28 free fermions in a polyomino of 14 squares

· · · A · ·
B C D E F G
H I J K · ·
L M · N · ·

A to N are unit squares. Spinless fermions fill the lowest 28 levels λₙ of the continuum −∇² in their union, which has hard walls. Bound each level and the total energy. Is Weyl's two-term formula a bound?

Bounds are rounded outwards (lower ones down, upper ones up). Gaps and percentages come from the printed numbers.

With area 14, the Li–Yau bound on the sum is 2π×28²/14 ≥ 351.8. Cutting the region into rectangles, and freeing each side that isn't entirely wall, lowers every level. A rectangle's levels are π² times the sum of (half-waves/length)² along x and y:

piece | size | hard on | levels/π²
A | 1×1 | left, right, top | 1 + (1/2)² = 5/4; too high: 1 + (3/2)² = 13/4
BCHILM | 2×3 | left, bottom, top | (1/4)² + (1/3)² = 25/144; (1/4)² + (2/3)² = 73/144; (3/4)² + (1/3)² = 97/144; (3/4)² + (2/3)² = 145/144; (1/4)² + 1 = 17/16; (3/4)² + 1 = 25/16; (5/4)² + (1/3)² = 241/144; (1/4)² + (4/3)² = 265/144; (5/4)² + (2/3)² = 289/144; (3/4)² + (4/3)² = 337/144; (5/4)² + 1 = 41/16; too high: (1/4)² + (5/3)² = 409/144
DJ | 1×2 | bottom, top | 0 + (1/2)² = 1/4; 0 + 1 = 1; 1 + (1/2)² = 5/4; 1 + 1 = 2; 0 + (3/2)² = 9/4; too high: 1 + (3/2)² = 13/4
E | 1×1 | no side | 0 + 0 = 0; 0 + 1 = 1; 1 + 0 = 1; 1 + 1 = 2; too high: 0 + 2² = 4
FG | 2×1 | right, bottom, top | (1/4)² + 1 = 17/16; (3/4)² + 1 = 25/16; (5/4)² + 1 = 41/16; too high: (1/4)² + 2² = 65/16
KN | 1×2 | right, bottom | (1/2)² + (1/4)² = 5/16; (1/2)² + (3/4)² = 13/16; (1/2)² + (5/4)² = 29/16; (3/2)² + (1/4)² = 37/16; too high: (3/2)² + (3/4)² = 45/16

Hard partitions raise every level:

piece | size | levels/π²
A, N | 1×1 | 1 + 1 = 2; too high: 1 + 2² = 5
BCHILM | 2×3 | (1/2)² + (1/3)² = 13/36; (1/2)² + (2/3)² = 25/36; 1 + (1/3)² = 10/9; (1/2)² + 1 = 5/4; 1 + (2/3)² = 13/9; 1 + 1 = 2; (1/2)² + (4/3)² = 73/36; (3/2)² + (1/3)² = 85/36; (3/2)² + (2/3)² = 97/36; 1 + (4/3)² = 25/9; (1/2)² + (5/3)² = 109/36; (3/2)² + 1 = 13/4; 1 + (5/3)² = 34/9; (3/2)² + (4/3)² = 145/36; 2² + (1/3)² = 37/9; too high: (1/2)² + 2² = 17/4
DEJK | 2×2 | (1/2)² + (1/2)² = 1/2; (1/2)² + 1 = 5/4; 1 + (1/2)² = 5/4; 1 + 1 = 2; (1/2)² + (3/2)² = 5/2; (3/2)² + (1/2)² = 5/2; 1 + (3/2)² = 13/4; (3/2)² + 1 = 13/4; too high: (1/2)² + 2² = 17/4
FG | 2×1 | (1/2)² + 1 = 5/4; 1 + 1 = 2; (3/2)² + 1 = 13/4; too high: (1/2)² + 2² = 17/4

Crouzeix–Raviart levels μₙ on triangles of diameter at most h give 1/λₙ ≤ 1/μₙ + (0.1893h)² (Liu). This proves λ₃₁ ≥ 37.7, which lets the Lehmann–Goerisch method turn 30 piecewise polynomial Ritz functions into lower bounds. Level by level, there are four lower bounds and two upper ones:

n | ≥ cut | ≥ enclosing 6×4 box | ≥ Liu | ≥ Lehmann | ≤ Ritz | ≤ partitioned
1 | 0 | 0.89 | 2.48 | 2.49562 | 2.49564 | 3.57
2 | 1.71 | 1.71 | 3.87 | 3.89928 | 3.89929 | 4.94
3 | 2.46 | 2.74 | 6.05 | 6.07851 | 6.07853 | 6.86
4 | 3.08 | 3.08 | 7.19 | 7.23818 | 7.23820 | 10.97
5 | 5.00 | 3.56 | 8.70 | 8.78187 | 8.78191 | 12.34
6 | 6.64 | 4.93 | 9.99 | 10.06321 | 10.06323 | 12.34
7 | 8.01 | 5.00 | 11.37 | 11.43925 | 11.43926 | 12.34
8 | 9.86 | 5.82 | 11.76 | 11.83363 | 11.83365 | 12.34
9 | 9.86 | 6.64 | 12.83 | 12.91184 | 12.91186 | 14.26
10 | 9.86 | 6.85 | 13.59 | 13.69065 | 13.69068 | 19.74
11 | 9.93 | 7.47 | 14.22 | 14.32955 | 14.32959 | 19.74
12 | 10.48 | 8.01 | 15.66 | 15.78949 | 15.78953 | 19.74
13 | 10.48 | 9.32 | 16.95 | 17.06933 | 17.06936 | 19.74
14 | 12.33 | 9.93 | 17.98 | 18.13290 | 18.13292 | 19.74
15 | 12.33 | 10.14 | 19.40 | 19.58858 | 19.58862 | 20.02
16 | 15.42 | 10.48 | 19.60 | 19.73920 | 19.73921 | 23.31
17 | 15.42 | 10.96 | 21.72 | 21.98083 | 21.98092 | 24.68
18 | 16.51 | 12.33 | 21.80 | 22.01882 | 22.01888 | 24.68
19 | 17.88 | 12.33 | 23.89 | 24.14642 | 24.14657 | 26.60
20 | 18.16 | 12.40 | 24.03 | 24.29672 | 24.29686 | 27.42
21 | 19.73 | 14.05 | 25.12 | 25.40933 | 25.40949 | 29.89
22 | 19.73 | 14.25 | 27.45 | 27.76845 | 27.76883 | 32.08
23 | 19.80 | 15.42 | 27.73 | 28.03216 | 28.03259 | 32.08
24 | 22.20 | 15.69 | 29.20 | 29.60369 | 29.60406 | 32.08
25 | 22.82 | 15.90 | 29.83 | 30.21651 | 30.21719 | 32.08
26 | 23.09 | 16.51 | 31.52 | 31.95789 | 31.95939 | 37.29
27 | 25.29 | 16.72 | 31.70 | 32.18511 | 32.18602 | 39.76
28 | 25.29 | 17.88 | 32.40 | 32.87595 | 32.87787 | 40.58

Below, bracketing sums the cut and partitioned columns, and the finer Liu row and the last row sum theirs. The other rows are separate runs. Rows with a polynomial degree use Lehmann–Goerisch and Ritz, on meshes that are plain or graded towards the re-entrant corners. Liu's totals are compared with the last upper bound.

method | size | total ≥ | total ≤ | gap/upper | time
bracketing | 6 and 5 pieces | 373 | 612 | 39% | –
Liu, h = 0.35 | 628 edges | 453.0 | – | 13% | 90 ms
Liu, h = 0.088 | 10576 edges | 518.0 | – | 1.1% | 2.0 s
degree 2 | 181 functions | no bound, as Ritz value 30 is 40.33 | 551.4 | – | 20 ms
degree 3 | 439 functions | 507 | 526 | 3.6% | 60 ms
degree 3, graded | 949 functions | 514 | 525 | 2.1% | 0.1 s
degree 5, graded | 4191 functions | 523.5729 | 523.5802 | 0.0014% | 0.5 s

With perimeter 22, Weyl's (14λ − 22√λ)/(4π) = n − 1/2 gives 3.31, 4.78, 6.14, 7.42, 8.66, 9.87, 11.1, 12.2, 13.4, 14.5, 15.6, 16.8, 17.9, 19.0, 20.1, 21.1, 22.2, 23.3, 24.4, 25.4, 26.5, 27.5, 28.6, 29.7, 30.7, 31.7, 32.8, 33.8. It is over 0.6% too high for n = 1, 2, 3, 4, 8, 9, 10, 11, 12, 13, 14, 15, 16, 17, 18, 19, 20, 21, 23, 25, 27 and 28 and over 0.6% too low for n = 5, 6, 7, 22 and 26, so it bounds the levels from neither side. Its total is 538.